Casimir bounds for spins 1/2 and 1 on a 10-site fragment of the body-centred cubic lattice

Sites 1, 2, 3, 5, 6, 7, 8, 10 have spin s = 1/2; sites 4, 9 have spin s = 1. H = Σ J Sᵢ·Sⱼ over 16 bonds:
J = 2 on 1–4, 2–4, 4–7, 4–8, 5–9, 6–9, 7–9, 8–9
J = −1 on 1–3, 2–3, 3–5, 3–6, 3–7, 3–8, 7–10, 8–10
Bound E₀, the lowest of its 2304 energies, by splitting H into solvable pieces.

Bounds are rounded outwards (lower ones down, upper ones up). Gaps, the slack and its shares come from the printed numbers.

If H is a sum of pieces, E₀ is at least the sum of their lowest eigenvalues. S(A) sums the spins on the sites A, so S(A)² = Σ s(s+1) + 2Σ Sᵢ·Sⱼ. Two such spins of sizes a and b, coupled to c (written a ⊗ b → c), have S(A)·S(B) = [c(c+1) − a(a+1) − b(b+1)]/2. Images are under the 16 symmetries generated by (7 8), (5 6), (1 2) and (1 5)(2 6)(4 9).

Minimizing each bond, E₀ ≥ −8×(1/2)×(1/2) − 8×2×(1/2)×(1 + 1) = −18. That would need S₄·S(1,2,7,8) = −4×1 = −4, below its minimum −3.

A star is a site with some of its neighbours. A linear program shares the couplings among stars:
  2 S₄·S(1,2,7,8) ≥ −2×1×(2 + 1) = −6; likewise S₉·S(5,6,7,8)
  −S₁·S₃ ≥ −(1/2)×(1/2) = −0.25; likewise S₂·S₃, S₃·S₅ and S₃·S₆
  −S₃·S₇ ≥ −(1/2)×(1/2) = −0.25; likewise S₃·S₈
  −S₇·S₁₀ ≥ −(1/2)×(1/2) = −0.25; likewise S₈·S₁₀
So E₀ ≥ −2×6 − 4×0.25 − 2×0.25 − 2×0.25 = −14. Bicliques such as S(3,4)·S(1,2,7,8) gain nothing.

Any state's mean energy bounds E₀ from above. A collinear state with 4, 9 down satisfies every bond and gives −8×1 − 8×0.25 = −10. In a coupled state Sᵢ acts as gᵢS(A) (projection theorem), with g = 1 at first. Joining A to B adds the energy K times the product S(A)·S(B), where K = Σ J gᵢgⱼ over the bonds between them:
  Align S(1,2) to 1: g = 1/2.
  Align S(3,5,6,7,8) to 5/2: g = 1/5, inner bonds −4×1×0.25 = −1.
  S(3,5,6,7,8) with S₉, 5/2 ⊗ 1 → 3/2: product (3.75 − 8.75 − 2)/2 = −3.5, K = 4×2×(1/5) = 1.6, energy −5.6; g scales by (8.75 − 3.5)/3.75 = 7/5 and −2/5.
  S(1,2) with S(3,5…9), 1 ⊗ 3/2 → 5/2: product (8.75 − 2 − 3.75)/2 = 1.5, K = −2×1×(7/25)×(1/2) = −0.28, energy −0.42; g scales by (2 + 1.5)/8.75 = 2/5 and 3/5.
  S(1,2,3,5…9) with S₄, 5/2 ⊗ 1 → 3/2: product (3.75 − 8.75 − 2)/2 = −3.5, K = 2×2×(1/5) + 2×2×(21/125) = 1.472, energy −5.152; g scales by (8.75 − 3.5)/3.75 = 7/5 and −2/5.
  S(1…9) with S₁₀, 3/2 ⊗ 1/2 → 2: product (6 − 3.75 − 0.75)/2 = 0.75, K = −2×1×(147/625) = −0.4704, energy −0.3528.
So E₀ ≤ −1 − 5.6 − 0.42 − 5.152 − 0.3528 = −12.5248, with S = 2.

method | certified E₀ | relative gap to −13.237
16 bonds | ≥ −18.000 | 36%
+ 106 stars | ≥ −14.000 | 5.8%
+ 31 bicliques | ≥ −14.000 | 5.8%
+ mixtures of S(A)², S(B)², S(A)·S(B) (0.2 s) | ≥ −14.000 | 5.8%
SDP, ⟨O†O⟩ ≥ 0 for O linear in the spins (15 moments, <0.1 s) | ≥ −25.596 | 93%
SDP, O quadratic (143 moments, 0.1 s) | ≥ −13.290 | 0.40%
collinear | ≤ −10.000 | 24%
coupled | ≤ −12.524 | 5.4%
diagonalization (blocks ≤ 145, <0.1 s) | −13.238 to −13.237 | 0

Uncertified ⟨Sᵢ·Sⱼ⟩, averaged over images, in the ground state (coupled state in brackets): 0.222 (0.230) on 1–3, −0.789 (−0.700) on 1–4, 0.225 (0.250) on 3–7, −0.647 (−0.644) on 4–7, 0.206 (0.176) on 7–10. The last split's slack, −13.237 + 14 = 0.763, divides among its pieces by how far their means in that state (from unrounded correlations) exceed their minima:
piece | mean | minimum | share with images
2 S₄·S(1,2,7,8) | −5.743 | −6 | 67%
−S₁·S₃ | −0.222 | −0.25 | 15%
−S₇·S₁₀ | −0.206 | −0.25 | 12%
−S₃·S₇ | −0.225 | −0.25 | 7%
Rounding makes the shares total 101%.

Diagonalization finds S = 2 for the ground state. It puts other total spins, led by 1, above −12.432, so at least 0.805 higher.